Weighted Anderson clusters for a spin-½ Heisenberg strip with three sites, two triangles and one square per cell

Each cell n ∈ ℤ has spins aₙ, bₙ and cₙ of length ½ (ħ = 1), and

H = Σₙ [aₙ·cₙ + aₙ·aₙ₊₁ + aₙ·bₙ₊₁ + bₙ·aₙ₊₁ + 0.5 (bₙ·cₙ₊₁ + cₙ·bₙ₊₁)].

Bound the ground-state energy per cell, e, by sharing each coupling among its copies in a finite cluster, equally and then optimally.

Gaps come from the printed, rounded bounds.

If the translates of K add up to H, then e is at least K's lowest level. All bounds are verified and rounded outwards. On the consecutive sites a₁, b₁, c₁, a₂, b₂, c₂ (written a₁…c₂), equal shares give

K = (1/2) (a₁·c₁ + a₂·c₂ + b₁·c₂ + c₁·b₂) + a₁·a₂ + a₁·b₂ + b₁·a₂.

The sectors of K begin at −1.6743 for total spin 0 (5 multiplets), −1.624 for 1 (9), −0.720 for 2 (5) and 1.25 for 3 (1). The lowest is a root of 256λ⁴ + 768λ³ + 416λ² − 400λ − 243. So e ≥ −1.675.

On b₁…b₃, equal shares give

K = a₂·c₂ + a₂·a₃ + a₂·b₃ + (1/2) (b₁·a₂ + b₂·a₃ + b₁·c₂) + (1/4) (c₁·b₂ + c₂·b₃).

The sectors of K begin at −1.722 for total spin ½ (14 multiplets), −1.494 for 3/2 (14), −0.997 for 5/2 (6) and 1.25 for 7/2 (1). So e ≥ −1.722.

The lowest multiplet has ⟨b₁·a₂⟩ = 0.11 and ⟨b₂·a₃⟩ = −0.52; ⟨c₁·b₂⟩ = −0.37 and ⟨c₂·b₃⟩ = 0.08. To first order, moving part of a positive coupling to a copy with a higher mean raises the level. Optimizing and rounding gives

K = a₂·c₂ + a₂·a₃ + a₂·b₃ + b₁·a₂ + 0.5 b₁·c₂ + 0.5 c₂·b₃.

The sectors of K begin at −1.5 for total spin ½, −1.5 for 3/2, −1.25 for 5/2 and 1.25 for 7/2. So e ≥ −1.5. These shares leave c₁ and b₂ out altogether.

Matrix-product states of bond dimension χ give e ≤ −1.012 (χ = 2), −1.140 (χ = 4), −1.175 (χ = 8), −1.188 (χ = 16), −1.193 (χ = 32) and −1.195 (χ = 48). For 12 of the 23 clusters tried, picked by their results, the table has the lower bound with equal shares, that level's total spin, and the bound with optimized shares. A gap is the distance to −1.195 as a fraction of |e| ≈ 1.195.

cluster | spins | states | equal shares | total spin | gap | optimized | gap | time
a₁…c₂ | 6 | 64 | −1.675 | 0 | 40% | −1.675 | 40% | 0.01 s
b₁…b₃ | 7 | 128 | −1.722 | ½ | 44% | −1.5 | 26% | 0.04 s
a₁…b₃ | 8 | 256 | −1.690 | 0 | 41% | −1.379 | 15% | 0.09 s
a₁…c₃ | 9 | 512 | −1.501 | ½ | 26% | −1.300 | 8.8% | 0.1 s
a₁…a₄ | 10 | 1024 | −1.504 | 0 | 26% | −1.299 | 8.7% | 0.2 s
b₁…b₄ | 10 | 1024 | −1.467 | 0 | 23% | −1.347 | 13% | 0.2 s
c₁…c₄ | 10 | 1024 | −1.509 | 1 | 26% | −1.300 | 8.8% | 0.2 s
a₁…b₄ | 11 | 2048 | −1.476 | ½ | 24% | −1.287 | 7.7% | 0.4 s
a₁…c₄ | 12 | 4096 | −1.438 | 0 | 20% | −1.283 | 7.4% | 2 s
a₁…a₅ | 13 | 8192 | −1.436 | ½ | 20% | −1.270 | 6.3% | 1 s
a₁…b₅ | 14 | 16384 | −1.410 | 0 | 18% | −1.249 | 4.5% | 4 s
b₁…c₅ | 14 | 16384 | −1.398 | 0 | 17% | −1.266 | 5.9% | 6 s

So −1.249 ≤ e ≤ −1.195. The lower bound comes from the row a₁…b₅, by a separate certificate that is not printed. Optimized, a₁…b₃ already beats the −1.398 of 14 spins with equal shares. On a₁…b₄ optimizing gains 0.189. With the rest kept equal, reweighting aₙ·cₙ, aₙ·aₙ₊₁, aₙ·bₙ₊₁ and bₙ·aₙ₊₁ alone recovers 90% of the unrounded gain; bₙ·cₙ₊₁ and cₙ·bₙ₊₁ alone, 23% (separate gains need not add up).

On a₁…b₅, the rounded shares below, listed from left to right, prove e ≥ −1.251. This cluster's −1.249 in the table above uses the shares before rounding. At the optimum, some state of the lowest level gives all copies of a term one mean. The means are uncertified.

term | copies' means at equal shares | new shares | common mean at the optimum | trial state
aₙ·cₙ | −0.61, 0.16, 0.16, 0.17 | 0.05, 0.3, 0.32, 0.33 | −0.054 | −0.042
aₙ·aₙ₊₁ | −0.25, −0.37, −0.38, −0.40 | 0.16, 0.34, 0.34, 0.16 | −0.310 | −0.303
aₙ·bₙ₊₁ | −0.25, −0.41, −0.37, −0.26 | 0.12, 0.39, 0.26, 0.23 | −0.345 | −0.322
bₙ·aₙ₊₁ | −0.22, −0.22, −0.32, −0.52 | 0.22, 0.35, 0.39, 0.04 | −0.327 | −0.322
bₙ·cₙ₊₁ | −0.67, −0.61, −0.33 | 0.09, 0.18, 0.23 | −0.229 | −0.205
cₙ·bₙ₊₁ | 0.19, −0.24, −0.23, −0.62 | 0.09, 0.19, 0.13, 0.09 | −0.198 | −0.206

Periodic rings have the uncertified energies per cell −1.0672 for 3 cells (above [−1.249, −1.195]), −1.2695 for 4 (below) and −1.1497 for 5 (above).

With coupling J on bₙ·cₙ₊₁ and cₙ·bₙ₊₁, the cluster b₁…b₃ has these rounded best shares. The upper bounds use χ ≤ 16.

J | equal-share bound | shares of bₙ·aₙ₊₁ | cₙ·bₙ₊₁ | e ≥ | e ≤
0.25 | −1.537 | 1, 0 | 0, 0.25 | −1.375 | −1.255
0.75 | −1.959 | 1, 0 | 0, 0.75 | −1.75 | −1.344
1 | −2.220 | 1, 0 | 0, 1 | −2 | −1.533
1.5 | −2.776 | 1, 0 | 0, 1.5 | −2.5 | −1.935